Free energy of the four-state Potts ferromagnet on the dual bow-tie lattice with two types of bond

The infinite dual bow-tie lattice has sites A, B and C in each cell (x,y). With a bare letter meaning cell 0, the bonds of type 1 are the translates of A–B, A–B(1,0) and A–C(0,−1); those of type 2 are the translates of B–C and B–C(−1,0). Each site has one of the colours a, b, c, d, and δᵢⱼ is 1 for equal colours and 0 otherwise. The Boltzmann weight has a factor 8^δᵢⱼ for each bond of type 1 and (5/4)^δᵢⱼ for each bond of type 2. Z sums these weights on a box of N sites with free boundaries. Bound p = lim (ln Z)/N, which is −βf per site.

Bounds are rounded outwards (lower ones down, upper ones up). Gaps and percentages come from the printed numbers.

Give the states a, b, c, d independent probabilities (67/68, 1/204, 1/204, 1/204) on A; (71/74, 1/74, 1/74, 1/74) on B; (4/5, 1/15, 1/15, 1/15) on C. By Gibbs–Bogoliubov, p is at least any state's entropy plus its mean log weight, here 0.34238 + 0.89344 ln 8 + (19/37) ln(5/4), so p ≥ 2.3148.

Order the sites by y, then x, then letter, and write the weight as a product of one factor W per site, which depends on that site and on a few earlier ones, its shield. Summing over the last site turns its W into a number R(shield), and so on backwards, so each site multiplies Z by between min R and max R. Moving a positive factor from some sites in one W to their translates in another leaves p unchanged, and can make R more even. Each site is numbered 0, and its shield 1, 2, … is the first k of its list, but always includes those before the semicolon, with which it interacts.
A: C(0,−1); A(−1,0), C(1,−1), C(−1,0), C(2,−1), C(3,−1), C(−2,0)
B: A, C(−1,0), A(−1,0); C(1,−1), C(−2,0), C(2,−1), C(−3,0)
C: B; A, C(−1,0), C(1,−1), C(−2,0), C(2,−1), C(−3,0)
Shield states are listed up to permuting the colours.

With nothing moved, only the sites that interact with site 0 matter.
A: W = 8^δ₀₁, and R = 8 + 3 = 11 always.
B: W = 8^(δ₀₁ + δ₀₃) · (5/4)^δ₀₂, so R(aaa) = 80 + 3 = 83, R(aab) = R(abb) = 10 + 8 + 2 = 20, R(aba) = 64 + 5/4 + 2 = 269/4, R(abc) = 2×8 + 5/4 + 1 = 73/4.
C: W = (5/4)^δ₀₁, and R = 5/4 + 3 = 17/4 always.
Hence 11 × 73/4 × 17/4 ≤ e^(3p) ≤ 11 × 83 × 17/4, and 2.249 ≤ p ≤ 2.755.

At k = 2, move factors from 1,3 of B to 0,2 of A and 2,3 of B to 0,2 of C.
A: W = 8^δ₀₁ · (11/3)^δ₀₂, so R(aa) = 88/3 + 3 = 97/3, R(ab) = 8 + 11/3 + 2 = 41/3.
B: W = 8^(δ₀₁ + δ₀₃) · (5/4)^δ₀₂ · (3/11)^δ₁₃ · (8/9)^δ₂₃, so R(aaa) = 640/33 + 3×8/33 = 664/33, R(aab) = 10 + 8 + 2 = 20, R(aba) = 192/11 + 15/44 + 2×3/11 = 807/44, R(abb) = 64/9 + 80/9 + 2×8/9 = 160/9, R(abc) = 2×8 + 5/4 + 1 = 73/4.
C: W = (5/4)^δ₀₁ · (9/8)^δ₀₂, so R(aa) = 45/32 + 3 = 141/32, R(ab) = 5/4 + 9/8 + 2 = 35/8.
Hence 41/3 × 160/9 × 35/8 ≤ e^(3p) ≤ 97/3 × 664/33 × 141/32, and 2.322 ≤ p ≤ 2.654.

At k = 3, move factors from 1,2 of A to 3,0 of A; 1,3 of A to 3,0 of C; 1,3 of B to 0,2 of A and 2,3 of B to 0,2 of C.
A: W = 8^δ₀₁ · (7/3)^(δ₀₃ − δ₁₂) · (3/5)^δ₁₃ · (11/3)^δ₀₂, so R(aaa) = 88/5 + 3×9/35 = 643/35, R(aab) = 88/7 + 1 + 2×3/7 = 101/7, R(aba) = 56/5 + 11/5 + 2×3/5 = 73/5, R(abb) = 8 + 77/9 + 2 = 167/9, R(abc) = 8 + 11/3 + 7/3 + 1 = 15.
B: W = 8^(δ₀₁ + δ₀₃) · (5/4)^δ₀₂ · (3/11)^δ₁₃ · (8/9)^δ₂₃, so R(aaa) = 640/33 + 3×8/33 = 664/33, R(aab) = 10 + 8 + 2 = 20, R(aba) = 192/11 + 15/44 + 2×3/11 = 807/44, R(abb) = 64/9 + 80/9 + 2×8/9 = 160/9, R(abc) = 2×8 + 5/4 + 1 = 73/4.
C: W = (5/4)^δ₀₁ · (5/3)^δ₀₃ · (9/8)^δ₀₂, so R(aaa) = 75/32 + 3 = 171/32, R(aab) = 45/32 + 5/3 + 2 = 487/96, R(aba) = 25/12 + 9/8 + 2 = 125/24, R(abb) = 5/4 + 15/8 + 2 = 41/8, R(abc) = 5/4 + 9/8 + 5/3 + 1 = 121/24.
Hence 101/7 × 160/9 × 121/24 ≤ e^(3p) ≤ 167/9 × 664/33 × 171/32, and 2.388 ≤ p ≤ 2.533.

Next, arbitrary moved factors are optimized for each side separately, the lower one by a local search. The upper bound is then the Markov entropy decomposition, which replaces the entropy per site by that of a site given its shield. Gaps are relative to Δ = p − 1.9433, the gain over uniformly random states, which is 0.500 at the midpoint of the best bounds.
k | shield states | p ≥ | p ≤ | gap/Δ | time
1 | 7 | 2.348 | 2.755 | 81% | 0.1 s
2 | 9 | 2.354 | 2.636 | 56% | 0.2 s
3 | 15 | 2.404 | 2.500 | 19% | 0.2 s
4 | 45 | 2.413 | 2.483 | 14% | 0.3 s
5 | 153 | 2.429 | 2.462 | 6.6% | 0.6 s
6 | 561 | 2.433 | 2.454 | 4.2% | 6 s
7 | 2,145 | 2.437 | 2.449 | 2.4% | 5 s

Adding C(1,−1) for A and C(−1,0) for C at k = 3 divides the gap by 2.9, while adding C(−1,0) for A, C(1,−1) for B and C(1,−1) for C at k = 4 removes 27% of it. The Bethe approximation, 2.4383, is not excluded by the bounds. At k = 6, the upper bound is 2.755 with nothing moved, no better with one-site factors, 2.460 with pairs, 2.457 with triples and 2.454 with four-site factors, as with all factors.

The local distribution that attains the k = 7 upper bound has, uncertified, ⟨δᵢⱼ⟩ = 0.750 on type 1 and ⟨δᵢⱼ⟩ = 0.380 on type 2, against 0.893 and 0.770 in the product state. With the weight (5/4)^(δᵢⱼ) changed to w^(δᵢⱼ), the bounds on p are these.
w | product state ≥ | k = 6 ≥ | k = 6 ≤
8/7 | 2.269 | 2.416 | 2.433
6/5 | 2.294 | 2.425 | 2.444
5/4 | 2.314 | 2.433 | 2.454
4/3 | 2.348 | 2.447 | 2.471
3/2 | 2.412 | 2.475 | 2.506
2 | 2.578 | 2.590 | 2.621